Finite-size gap criteria for a 5-state chain with a matrix-product ground state

On an infinite chain with the states |0⟩, |1⟩, |2⟩, |3⟩, |4⟩, Ω has amplitudes ⋯A(s₁)A(s₂)⋯, where
A(0) = [[0,1,0], [0,0,−2], [1,0,0]]
A(1) = [[0,0,1], [0,0,0], [0,1,0]]
A(2) = [[0,0,0], [0,1,0], [0,0,0]]
A(3) = [[0,1,0], [0,0,1], [−1,0,0]]
A(4) = [[0,0,1], [1,0,0], [0,1,0]]
In H = Σhᵢ, each h projects 2 adjacent sites on the kernel of their density matrix in Ω. Bound the bulk gap Δ.

All bounds are rounded outwards (lower ones down, upper ones up). The percentage after “at least” comes from the printed bounds, and is rounded down.

The entries of A(s₁)A(s₂) give the 2-site states that occur in Ω:
(1,1): |04⟩ + |10⟩ − |13⟩ + |34⟩ + |40⟩ − |43⟩
(1,2): |02⟩ + |11⟩ + |14⟩ + |32⟩ + |41⟩ + |44⟩
(1,3): −2|00⟩ + |03⟩ − 2|30⟩ + |33⟩
(2,1): −2|00⟩ + 2|03⟩ + |24⟩ + |30⟩ − |33⟩
(2,2): −2|01⟩ − 2|04⟩ + |22⟩ + |31⟩ + |34⟩ + |40⟩ + |43⟩
(2,3): −2|20⟩ + |23⟩ + |41⟩ + |44⟩
(3,1): |14⟩ + |44⟩
(3,2): |00⟩ + |03⟩ + |12⟩ − |30⟩ − |33⟩ + |42⟩
(3,3): |01⟩ + |04⟩ − 2|10⟩ + |13⟩ − |31⟩ − |34⟩ − 2|40⟩ + |43⟩
They span 9 of 25 dimensions. Products of length 2 span all 3×3 matrices and 3 sites have exactly 9 zero-energy states. So on any longer stretch those differ only by their end indices, and Ω is the infinite chain's only one. The range of h is the orthogonal complement, spanned by these orthogonal vectors (squared norms in brackets):
φ₁ = |21⟩ (1)
φ₂ = |12⟩ − |42⟩ (2); φ₃ = |00⟩ + 2|03⟩ − |24⟩ + |30⟩ + 2|33⟩ (11); φ₄ = |00⟩ + |03⟩ − 2|12⟩ − |30⟩ − |33⟩ − 2|42⟩ (12); φ₅ = 17|00⟩ + |03⟩ + 60|24⟩ − 5|30⟩ + 23|33⟩ (4444)
φ₆ = |01⟩ + |22⟩ + |31⟩ (3); φ₇ = |01⟩ − |04⟩ − |31⟩ + |34⟩ (4); φ₈ = |10⟩ − |13⟩ − |40⟩ + |43⟩ (4); φ₉ = |04⟩ + 2|10⟩ + 3|13⟩ + |34⟩ + |43⟩ (16); φ₁₀ = 2|01⟩ + |04⟩ − |13⟩ − 2|31⟩ − 3|34⟩ + 6|40⟩ + 5|43⟩ (80); φ₁₁ = 11|01⟩ + 3|04⟩ − 15|10⟩ − 3|13⟩ − 40|22⟩ + 29|31⟩ + 21|34⟩ + 3|40⟩ + 15|43⟩ (3480)
φ₁₂ = |02⟩ − |11⟩ (2); φ₁₃ = |14⟩ + |23⟩ − |44⟩ (3); φ₁₄ = |02⟩ + |11⟩ − 2|32⟩ (6); φ₁₅ = |02⟩ + |11⟩ − |14⟩ + 2|23⟩ + |32⟩ − 3|41⟩ + |44⟩ (18); φ₁₆ = 2|02⟩ + 2|11⟩ + 4|14⟩ − 9|20⟩ − 8|23⟩ + 2|32⟩ − 6|41⟩ − 4|44⟩ (225)

H² is H plus anticommutators, and only those of overlapping terms can be negative. Projectors obey {h₁,h₂} ≥ −c(h₁ + h₂), where c² is the largest eigenvalue x < 1 of h₁h₂. Its distinct blocks with such an x above 0:
On the 41 states connected to |000⟩ h₁ and h₂ have ranks 26 and 26; x = 0.855
On the 42 states connected to |001⟩ h₁ and h₂ have ranks 27 and 27; x = 0.796
On the 42 states connected to |002⟩ h₁ and h₂ have ranks 27 and 27; x = 0.879
So c ≤ 0.938: H² ≥ (1 − 2c)H has coefficient −0.876 and fails.

Finite-size criteria. Let εₘ be the least nonzero level of m consecutive terms. Here ε₃ ≥ 0.0641, so for weights wⱼ the translates of (Σwⱼhⱼ)² sum to at least ε₃(Σwⱼ)²H/3, by Cauchy–Schwarz. That sum counts the products of terms n apart with weight qₙ = Σwⱼwⱼ₊ₙ. Compared with q₁H², it lacks only products of commuting terms, which are ≥ 0, and h² = h bounds its excess.
Knabe's flat weights: w = (1, 1, 1), q = (3, 2, 1), so 2H² + H ≥ (3²/3)·0.0641H, which is empty unless ε₃ > 1/3.
Gosset and Mozgunov's j(m + 1 − j): w = (3, 4, 3), q = (34, 24, 9), so 24H² + 10H ≥ (10²/3)·0.0641H, which is empty unless ε₃ > 3/10.

The transfer map E(X) = ΣA(s)XA(s)ᵀ is [[0,2,2], [1,1,5], [2,2,0]] on X₁₁,X₂₂,X₃₃ and [[0,−1,1], [1,0,−3], [0,2,0]] on X₁₂,X₂₃,X₃₁ (likewise transposed). From (x + 2)²(x − 5)(x³ + 7x − 2)² = 0 its top eigenvalue is λ = 5, with left eigenvector L = diag(5, 7, 9) and right R = diag(2, 3, 2). The next in modulus is 2.661e^(±0.52πi), so the correlation length is 1.59.

Upper bound. Superpose, with phases zˣ = e^(ikx), the states in which site x has B in place of A, where B(0) = 2e₂₃, B(1) = −e₁₃, B(2) = 0, B(3) = −e₂₃, B(4) = −e₁₃ in matrix units eᵢⱼ. A term of H feels only the copies with B under it, and each φ with N ≠ 0 contributes:
φ | N = ⟨φ|BA + zAB⟩ | tr(N†LNR)/‖φ‖²
φ₃ | −e₂₁ | 14/11
φ₅ | 60e₂₁ | 11.34
φ₆ | e₂₂ | 7
φ₉ | 2e₁₁ + e₂₂ | 61/16
φ₁₀ | −2e₁₁ + 11e₂₂ | 2581/80
φ₁₁ | 24e₁₁ − 22e₂₂ | 1327/290
φ₁₂ | e₁₂ | 15/2
φ₁₄ | −e₁₂ | 5/2
φ₁₅ | 2e₁₂ | 10/3
φ₁₆ | 4e₁₂ | 16/15
The sum 74.66, over λ²tr(LR) = 1225, is the energy per site: 0.06095 at k = π. Less their component −18/49 along Ω, copies 0,1,2,3 sites apart overlap by 558/2401, −324/2401, 0.0708, −0.0350, and the Fourier sum of all overlaps is the squared norm per site, 38/49. So Δ ≤ 0.0786. The single mode Σₓe^(ikx)(Oₓ − ⟨O⟩)Ω with O = |0⟩⟨1| and k = 2π/3 gives 0.408. Optimizing B on 1, 2, 3 sites (36, 180, 900 parameters, 6 s) gives Δ ≤ 0.0718, 0.0515, 0.0498 at k = π.

The lower bounds from each length follow, but no length makes a finite-size criterion positive. A semidefinite program also looks for a γ for which H² − γH splits into positive m-term pieces and positive distant products, so Δ ≥ γ.
m | largest matrix | εₘ ≥ | unknowns in the program | γ | seconds
2 | 42 | 0.0623 | 47 | fails (≈ −0.61) | 0.07
3 | 209 | 0.0641 | 2301 | fails (≈ −0.051) | 6

So Δ ≤ 0.0498, and none of these lower bounds is positive. The level ε₃ exceeds Δ by at least 28%.